Inner projections for two anyons with statistics parameter 3/4 in a trap, with inverse-quartic repulsion

Two anyons in a plane gain the phase exp(iπα), α = 3/4, on exchange, and their wavefunction vanishes at contact. They have H = ½(p₁² + p₂² + r₁² + r₂²) + V in oscillator units, with V = 50/r⁴ at distance r. E is the second level with relative angular momentum α and an unexcited centre of mass.

Bounds are rounded outwards (lower ones down, upper ones up). Gaps come from the printed numbers.

Write the state as f(r) times the free r^(3/4) exp(−r²/4). On f, H = 11/4 + K + V, and means ⟨…⟩ have the weight r^(5/2) exp(−r²/2). Here Krᵏ = k rᵏ − k(k + 3/2) rᵏ⁻², so Kr = −(5/2)/r + r, Kr² = −7 + 2r², Kr³ = −(27/2)r + 3r³ and Kr⁴ = −22r² + 4r⁴. Its levels are 0, 2, 4, 6, 8, … ⟨Krᵏ⟩ = 0 and ⟨r⟩ = μ = √2 Γ(9/4)/Γ(7/4) ≈ 1.743416 give ⟨r⁻¹⟩ = (2/5)μ, ⟨r²⟩ = 7/2, ⟨r³⟩ = (9/2)μ, ⟨r⁴⟩ = 77/4, ⟨r⁵⟩ = (117/4)μ, ⟨r⁶⟩ = 1155/8, ⟨r⁷⟩ = (1989/8)μ, ⟨r⁸⟩ = 21945/16, ⟨r⁹⟩ = (41769/16)μ, ⟨r¹⁰⟩ = 504735/32, ⟨r¹¹⟩ = (1044225/32)μ and ⟨r¹²⟩ = 13627845/64.

Schwarz's inequality gives V ≥ |g⟩⟨g|/⟨g²/V⟩ for any g. Choosing g = (K − ε)f makes this weaker repulsion solvable: it lifts as many of K's levels above ε as the quadratic form G = ⟨fg⟩ + ⟨g²/V⟩ has negative directions. Try f = 1 − (2/7)r², with Kf = 2 − (4/7)r² and 1/V = r⁴/50:
⟨f²⟩ = ⟨1 − (4/7)r² + (4/49)r⁴⟩ = 1 − 2 + 11/7 = 4/7
⟨r⁴f²⟩ = ⟨r⁴ − (4/7)r⁶ + (4/49)r⁸⟩ = 77/4 − 165/2 + 3135/28 = 341/7.
So G = (341/350)(ε − 2)² − (4/7)(ε − 2), negative from 2.000 to 2.587. Hence E − 11/4 ≥ 2.586.

At ε = 4.6, two of three levels must be lifted:
f = 1 − 0.3948r − 0.0297r² − 0.01866r³ + 0.01014r⁴
g = 0.987/r − 4.3921 + 1.67319r − 0.14586r² + 0.029856r³ − 0.006084r⁴
⟨fg⟩ ≈ −0.4270
⟨g²/V⟩ ≈ 0.1965;
f = 1 − 5.25r + 9.153r² − 6.168r³ + 1.188r⁴
g = 13.125/r − 68.671 + 102.168r − 49.9338r² + 9.8688r³ − 0.7128r⁴
⟨fg⟩ ≈ −17.9157
⟨g²/V⟩ ≈ 17.9124.
G ≈ [[−0.2305, −0.000211], [−0.000211, −0.0033]] is negative definite, so E − 11/4 ≥ 4.6. Bazley's projection on 2, 3, 4, 8 and 16 of K's eigenfunctions gives 4.000, 4.236, 4.431, 4.5986 and 4.60204.

Building f from the first n of 1, r, r², …, with Rayleigh–Ritz in r, r², r³, …, encloses E − 11/4. Gaps are relative to V's shift of this level, about 2.60.
n | lower | upper | gap | time
3 | 3.99 | 7.52 | 136% | 10 ms
4 | 3.99 | 4.68 | 27% | 10 ms
6 | 4.6012 | 4.6058 | 0.18% | 20 ms
8 | 4.6016 | 4.6031 | 0.058% | 30 ms
12 | 4.602426 | 4.602464 | 0.0015% | 60 ms
16 | 4.6024470 | 4.6024498 | 0.00011% | 0.15 s
24 | 4.602448206 | 4.602448236 | 1.2×10⁻⁶% | 0.22 s
So 7.352448206 ≤ E ≤ 7.352448236.